A moment hierarchy for spins 2 on a rhombic triacontahedron

All 32 sites have spin s = 2. H = Σ J Sᵢ·Sⱼ over 60 bonds:
J = 1 on the path 1–2–…–13, the path 14–15–…–18, the path 19–20–…–23, 1–4, 1–26, 2–9, 2–14, 2–25, 3–8, 4–7, 4–30, 5–29, 6–13, 6–23, 6–31, 8–11, 8–13, 10–14, 10–16, 10–18, 12–18, 12–23, 12–24, 15–19, 15–25, 15–27, 17–19, 17–21, 17–24, 20–27, 20–28, 20–32, 22–24, 22–31, 22–32, 25–26, 26–27, 26–28, 26–30, 28–29, 29–30, 29–31, 29–32
It has 2.3×10²² states and 120 site symmetries. Enclose its ground-state energy E₀.

Bounds are rounded outwards (lower ones down, upper ones up). Gaps and percentages come from the printed bounds.

Luttinger–Tisza. As a matrix, J + diag(μ) ⪰ 0 for μ = 3 on {1,3,5,7,9,11,13,14,16,18,19,21,23,24,25,27,28,30,31,32} and 5 on {2,4,6,8,10,12,15,17,20,22,26,29}. Then H + ½Σ μSᵢ² is a sum of squares, and E₀ ≥ −½Σ μ s(s+1) = −½(20×3×6 + 12×5×6) ≥ −360.00. With s² instead, unentangled states have ⟨H⟩ ≥ −240.00.

Or split H into solvable pieces and their symmetry images, and add up the minima. S(A) sums the spins on the sites A:
  S₂·S(1,3,9,14,25) ≥ −2×(10 + 1) = −22 [12 images]
So E₀ ≥ −12×22 = −264. Luttinger–Tisza's optimum would make S₂·S(1,3,9,14,25) ≈ −30.0, below its minimum.

Matrix-product states of spin 16 keeping 10, 30, 100 and 300 multiplets (210 s) certify E₀ ≤ −255.15, −257.89, −258.93 and −259.204. From below, minimize ⟨H⟩ over moments that obey ⟨O†O⟩ ≥ 0 for O in a growing span of operators, and two commutator conditions that any ground state meets. Quadratics are Sᵢ·Sⱼ, Sᵢ×Sⱼ and the symmetric traceless tensors SᵢᵃSⱼᵇ (also with i = j). Gaps are relative to the best trial energy, −259.204:
  the identity and the 32 spins, which is Luttinger–Tisza with the best μ (12 moments, <0.1 s): E₀ ≥ −360.00, gap 39%
  + quadratics on the 60 bonds (104 moments, 0.1 s): E₀ ≥ −264.01, gap 1.9%
  + quadratics on 180 pairs within distance 2 (480 moments, 0.8 s): E₀ ≥ −260.15, gap 0.36%
  + quadratics on all 496 pairs (1221 moments, 11 s): E₀ ≥ −259.54, gap 0.13%
  + ⟨[H, Sᵢ·Sⱼ×Sₖ]⟩ = 0 (1221 moments, 15 s): no gain at this precision
  + ⟨[O†, [H, O]]⟩ ≥ 0 (1221 moments, 26 s): E₀ ≥ −259.51, gap 0.12%
  + Sᵢ(Sⱼ·Sₖ) and Sᵢ·Sⱼ×Sₖ on connected sites (3567 moments, 120 s): E₀ ≥ −259.296, gap 0.035%
So −8.1030 ≤ E₀/32 ≤ −8.1001. Entanglement gains at least −240 + 259.204 = 19.204, and the enclosure's width, 0.092, is 0.48% of that.

The quadratics gain 100.46 in reaching −259.54. That bound falls to −267.02 (7% of the gain lost) without Sᵢ·Sⱼ, falls to −318.92 (59% of the gain lost) without Sᵢ×Sⱼ and barely changes without the tensors.

Uncertified mean ⟨Sᵢ·Sⱼ⟩ in the last relaxation (trial state in brackets), for 430 of the 496 pairs:
  distance 1: −4.32 (−4.32) on 60 pairs like 1–2
  distance 2: 3.91 (3.91) on 30 pairs like 1–3, 3.82 (3.82) on 60 pairs like 1–5, 3.73 (3.74) on 30 pairs like 2–4
  distance 3: −3.64 (−3.65) on 60 pairs like 1–6, −3.70 (−3.70) on 60 pairs like 1–8
  distance 4: 3.71 (3.71) on 60 pairs like 1–11
  distance 5: −3.57 (−3.58) on 60 pairs like 1–12
  distance 6: 3.67 (3.67) on 10 pairs like 1–24
The pieces' gap of 1.9% arises as the trial state's unrounded correlations give S₂·S(1,3,9,14,25) ≈ −21.60 against −22.

With ⟨H⟩ at most the trial energy, quadratics and commutators certify that in any ground state ⟨Sᵢ·Sⱼ⟩, averaged over the 30 pairs like 1–3, is in [3.88, 3.93], out of [−6, 4]. Likewise 268.5 ≤ S(S+1) ≤ 275.4, so the total spin is 16. As no loop is frustrated, Lieb–Mattis agrees.